Euler–Rayleigh sums for a confined well on the half-line

A particle on the half-line is kept in 0 < x < 1, with ψ(0) = 0 and ∂ψ/∂n = −2ψ at x = 1. It has H = p² − λv, with ħ = 1 and v = 1/x − x. Enclose the coupling λ₁ above which it has a negative level. Also bound the next such coupling λ₂ with the same symmetry.

Bounds are rounded outwards (lower ones down, upper ones up). Gaps and percentages come from the rounded numbers as printed.

Writing ψ = xf(x) makes f a radial function in 3 dimensions, with ∇²f = f″ + 2f′/x and weight x². The wall sets f′(1) = −3f(1). The regular solution of −∇²f = λvf is Σ(−λ)ᵏfₖ, with f₀ = 1, and each xⁿ in vfₖ puts xⁿ⁺²/((n + 2)(n + 3)) into fₖ₊₁. With cₖ = fₖ(1) + fₖ′(1)/3, Σ(−λ)ᵏcₖ is entire of order ½ and equals Π(1 − λ/λⱼ). Newton's identities give sₖ = Σλⱼ⁻ᵏ, and sₖ^(−1/k) < λ₁ < sₖ₋₁/sₖ.

Order 1:
  f₁ = x/2 − x³/12
  c₁ = 2/3 − 1/6 = 1/2
  s₁ = c₁ = 1/2
so λ₁ ≥ 2.

Order 2:
  f₂ = x²/12 − 7x⁴/240 + x⁶/504
  c₂ = 5/36 − 49/720 + 1/168 = 43/560
  s₂ = c₁s₁ − 2c₂ = 1/4 − 43/280 = 27/280
so λ₁ ≥ 3.22 and λ₁ ≤ 5.19.

Order 3:
  f₃ = x³/144 − 3x⁵/800 + 157x⁷/282240 − x⁹/45360
  c₃ = 1/72 − 1/100 + 157/84672 − 1/11340 = 35911/6350400
  s₃ = c₁s₂ − c₂s₁ + 3c₃ = 27/560 − 43/1120 + 35911/2116800 = 56701/2116800
so λ₁ ≥ 3.342 and λ₁ ≤ 3.6.

So 3.342 ≤ λ₁ ≤ 3.600, a gap of 7.7% of λ₁ itself. Numerically (uncertified) λ₁ ≈ 3.3646. On the same scale the lower bounds 2.000, 3.220 and 3.342 miss it by 41%, 4.3% and 0.67%, and the upper bounds 5.190 and 3.600 by 54% and 7.0%.

Removing the first term from s₂, which works best, gives λ₂ ≥ (27/280 − 1/3.6²)^(−1/2) ≥ 7.2, against about 12.8 (uncertified).